Temple's bound with a proved gap for a 12-site piece of the square lattice in the Hubbard model

The sites, with one orbital each, lie on a square grid:

 1   2   3   4
 5   6   7   8
 9  10
11  12

The 16 nearest-neighbour bonds are 1–2–3–4, 5–6–7–8, 9–10, 11–12, 1–5, 2–6, 3–7, 4–8, 5–9, 6–10, 9–11 and 10–12. The Hamiltonian is H = −t Σ hᵢⱼ + U Σ nᵢ↑nᵢ↓, where hᵢⱼ = Σσ (c†ᵢσ cⱼσ + h.c.) hops along a bond. Here t = 1 and U = 3, so energies are in units of t.

With six electrons and total spin 0, this finite lattice model has 15,730 multiplets, with energies E₀ ≤ E₁ ≤ …. We bound E₀ from both sides, using only products of the Hamiltonian with vectors.

Bounds are rounded outwards: lower ones (including Temple's ρ) down, and upper ones (the mean energies) up. Differences and percentages come from the printed numbers.

Temple's inequality says that a state with mean energy m and variance σ² gives E₀ ≥ m − σ²/(ρ − m), provided that m < ρ ≤ E₁. It follows from ⟨(H − E₀)(H − ρ)⟩ ≥ 0. A Ritz value for E₁ is an upper bound, so it can't serve as ρ. But the repulsion is positive, so no level Eⱼ falls as U grows, and at U = 0 all are known. The one-electron levels are ±2.8692, ±2.1358, ±1.4903, ±0.7396, ±0.6622 and 0 (twice). Listing their occupations from the lowest up, the free singlets begin:

level | occupations | energy
E₀ | 222 | −12.9906
E₁ | 2211 | −12.2399
E₂ | 22101 | −12.1625
E₃ | 2121 | −11.5944
E₄ | 21201 | −11.5170
E₅–E₆ | 221001, 2210001 | −11.5003
E₇ | 2202 | −11.4892
E₈ | 22011 | −11.4118
E₉ | 22002 | −11.3344
E₁₀ | 1221 | −10.8610
E₁₁–E₁₂ | 212001, 2120001 | −10.8548
E₁₃ | 2112 | −10.8437
E₁₄ | 22100001 | −10.8381
E₁₅ | 12201 | −10.7836
E₁₆–E₁₇ | 21111 | −10.7663
E₁₈ | 221000001 | −10.7607
E₁₉–E₂₀ | 220101, 2201001 | −10.7496
E₂₁ | 21102 | −10.6889
E₂₂–E₂₃ | 220011, 2200101 | −10.6722
E₂₄ | 2022 | −10.1982

The free E₁ gives ρ = −12.240, but at U = 3 the best trial state has m = −11.4591968, which is above it. So start from E₂₄ ≥ −10.199 and raise U in steps, with the start and the steps planned from the numerical low spectrum up to the final U. Eⱼ ≥ x means that at most j levels lie below x, so finding i of them in a window under x leaves at most j − i below the window, there and at all larger U. Residuals verify each value to 10⁻⁴ (0.8 s in all, without the planning).

U | known | eigenvalues found below that | conclusion
0.55 | E₂₄ ≥ −10.199 | −10.2044, −10.2450, −10.2554, −10.2647, −10.2916, −10.3242, −10.3254, −10.3672, −10.3721, −10.3968, −10.4328, −10.4437, −10.4533, −10.4668 | E₁₀ ≥ −10.467
1.15 | E₁₀ ≥ −10.467 | −10.4881, −10.6021, −10.6497, −10.6755, −10.7071, −10.7565, −10.8265 | E₃ ≥ −10.827
2 | E₃ ≥ −10.827 | −10.8570, −10.9736 | E₁ ≥ −10.974

So ρ = −10.974 is valid at U = 3, whereas such a chain from E₁₅ or E₂₁ is estimated to end near −11.28. The trial states are Lanczos vectors grown from the free ground singlet, which has Σ⟨nᵢ↑nᵢ↓⟩ = 3×0.065 + 2×0.070 + 2×0.055 + 0.062 + 2×0.063 + 2×0.059 = 0.751, and so m ≈ −12.9906 + 3×0.751. The tridiagonal matrix begins with −10.74, −3.59, 0.05, 1.65, 4.61 on its diagonal and 2.16, 3.39, 5.62, 6.08 beside it. Lehmann's bound is Temple's for the vector of the same Krylov space that makes it highest. Widths are shares of the 0.722 that m gains in all.

Lanczos steps | m ≥ E₀ | σ² | ρ − m | Temple | width | Lehmann | width
0 | −10.737 | 4.67 | −0.237 | no bound | – | no bound | –
1 | −11.339 | 0.828 | 0.365 | −13.61 | 315% | −13.35 | 279%
2 | −11.421 | 0.249 | 0.447 | −11.98 | 77% | −11.84 | 58%
3 | −11.445 | 0.0906 | 0.471 | −11.64 | 27% | −11.58 | 19%
4 | −11.453 | 0.0358 | 0.479 | −11.528 | 10% | −11.499 | 6.4%
6 | −11.4580 | 0.00670 | 0.4840 | −11.472 | 1.9% | −11.4656 | 1.1%
8 | −11.45898 | 0.00109 | 0.48498 | −11.4613 | 0.32% | −11.4603 | 0.18%
10 | −11.459139 | 0.000229 | 0.485139 | −11.45962 | 0.067% | −11.45938 | 0.033%
12 | −11.459179 | 0.000071 | 0.485179 | −11.45933 | 0.021% | −11.459240 | 0.0084%
15 | −11.4591968 | 0.000013 | 0.4851968 | −11.459224 | 0.0038% | −11.459207 | 0.0014%

Taking E₀ ≈ −11.4591968, after two steps the upper bound is off by 0.038 and Temple's by 0.52. The inequality allows the admixed states to sit at ρ, 0.485 above E₀, while their typical excitation energy σ²/(m − E₀) is 0.249/0.038 ≈ 6.6. The numerical E₁ ≈ −10.562 in place of ρ would narrow Temple's last bracket by a factor of 1.85. Temple's last bound is −11.459224, and Lehmann's best gives −11.459207 ≤ E₀ ≤ −11.4591968. This singlet is nondegenerate, with the next at least 0.4851968 higher.